Magnetization curves of an Ising model on the hyperkagome lattice, with J₁, J₂′ and J₂″

The infinite hyperkagome lattice has sites (1,−1,−1), (2,0,−1), (−1,1,−1), (1,0,0), (0,1,0), (−1,2,0), (−1,−1,1), (0,0,1), (2,2,1), (0,−1,2), (2,1,2), (1,2,2), repeated with periods (4,0,0), (0,4,0) and (0,0,4), with metric R² = x² + y² + z². Each site has a spin σ = ±1, and H = Σ J σᵢσⱼ, counting each pair once, with couplings labelled by symmetry class.

class | R² | example | pairs per site
1 | 2 | (1,0,0) to (0,1,0) | 2
2′ | 6 | (1,0,0) to (−1,−1,1) | 1
2″ | 6 | (0,1,0) to (2,2,1) | 1

Bound the least energy per site E₀ at each magnetization M from 0 to 1, for (J₁, J₂′, J₂″) = (4, 1, 1) and (6, −1, −2).

With spatial averages M = ⟨σ⟩ and C = ⟨σᵢσⱼ⟩, the energy per site is E = 2J₁C₁ + J₂′C₂′ + J₂″C₂″. An inequality that holds in every state of a small cluster can be averaged over all the cluster's symmetry images. That makes it a linear constraint on these moments in any configuration, periodic or not. Below, a, b, c, … are the values on a cluster's sites, in order, and brackets give the classes of their pairs. Coexisting domains of two structures attain the chord between their points (M, E). Kanamori's method proves a chord to be E₀ by writing E minus the chord as a sum of nonnegative terms.

For (4, 1, 1), E = 8C₁ + C₂′ + C₂″. A search of periodic cells suggests these structures, with moments (M, C₁, C₂′, C₂″):
I: σ = +1 only where x + 2y ≡ 0, 3 mod 4 (12-site cell); (−1/3, −1/3, −1/3, −1/3); E = −10/3
II: σ = −1 only where 2x + z ≡ 0, 3 mod 4 (12-site cell); (1/3, −1/3, −1/3, −1/3); E = −10/3
III: σ = +1 everywhere; (1, 1, 1, 1); E = 10

On the equilateral triangle a (1,0,0), b (3,−1,1), c (2,1,2) [all pairs in class 2″], ⟨(a+b+c)²⟩ = 3 + 6C₂″ ≥ 1, as the sum is odd, so L₁ = 1 + 3C₂″ ≥ 0.
On the triangle a (1,−1,−1), b (1,0,0), c (0,1,0) [ab, bc in class 1; ac in 2′], (a+b+c)² ≥ 1 gives L₂ = 1 + 2C₁ + C₂′ ≥ 0.
On (1,0,0), (0,1,0), (0,0,1) [all pairs in class 1], (a+b+c)² ≥ 1 gives L₃ = 1 + 3C₁ ≥ 0.
Chord I–II is exact, as E + 10/3 = (1/3)L₁ + L₂ + 2L₃ ≥ 0.
On (0,1,0), (2,2,1) [in class 2″], L₄ = ⟨(1−a)(1−b)⟩ = 1 − 2M + C₂″ ≥ 0.
On (1,0,0), (−1,−1,1) [in class 2′], L₅ = ⟨(1−a)(1−b)⟩ = 1 − 2M + C₂′ ≥ 0.
On (1,0,0), (0,1,0) [in class 1], L₆ = ⟨(1−a)(1−b)⟩ = 1 − 2M + C₁ ≥ 0.
Chord II–III is exact, as E − (20M − 10) = L₄ + L₅ + 8L₆ ≥ 0.

So in a field, with energy E − hM, M = 1/3 for 0 < h < 20 and M = 1 for h > 20. A linear program at fixed M also bounds E₀, starting from the range that the one-site moment leaves each term alone (Fréchet's inequalities). At the M of II these already give E₀ ≥ −10/3, which it attains. The L add nothing there.

For (6, −1, −2), E = 12C₁ − C₂′ − 2C₂″. The candidates are:
IV: σ = −1 only where 2x + y ≡ 1, 2 mod 4 (12-site cell); (0, −1/3, 1, 1); E = −7
V: σ = −1 only at (0,1,−4), (2,2,−3), (0,3,−2), (2,0,−1), (3,2,0), (0,0,1), (1,2,2), (3,1,3), (1,0,4), (3,3,5), (2,1,6), (1,3,7), with periods (4,0,0), (0,4,0), (0,0,12) (36-site cell); (1/3, −1/3, 5/9, 1); E = −59/9
VI: σ = −1 only at (1,0,0), (3,3,1), (2,1,2), with periods (4,0,0), (0,4,0), (0,0,4) (12-site cell); (1/2, 0, 1, 1); E = −3
III: M = 1, E = 9

On a (−2,0,−1), b (−1,1,−1), c (−3,0,0), d (1,0,0), e (0,1,0), f (−1,2,0), g (−1,−1,1), k (0,0,1), add these lines, whose means follow the arrows:
  −(b + d + e + f) → −4M
  ac + be + bf + de + dk + ef → 6C₁
  −(af + bk + dg) → −3C₂′
  −cg → −C₂″
Over 2⁸ states the least sum is −6, so L₇ = 6 − 4M + 6C₁ − 3C₂′ − C₂″ ≥ 0.
Chord IV–V is exact, as E − ((4/3)M − 7) = (10/3)L₃ + (1/3)L₇ + (5/3)(1 − C₂″) ≥ 0.
Chord V–VI is exact, as E − ((64/3)M − 41/3) = 10L₆ + (1/3)L₇ + (5/3)(1 − C₂″) ≥ 0.
Chord VI–III is exact, as E − (24M − 15) = 12L₆ + (1 − C₂′) + 2(1 − C₂″) ≥ 0.
So M = 0 for 0 < h < 4/3, M = 1/3 for 4/3 < h < 64/3, M = 1/2 for 64/3 < h < 24 and M = 1 for h > 24. At M = 1/3 the linear program's bound, with Fréchet's inequalities always kept, drops from −59/9 to −7 without L₇. No other single L matters there.

The searches whose results were kept took 0.1 s, with candidate clusters and inequalities already listed.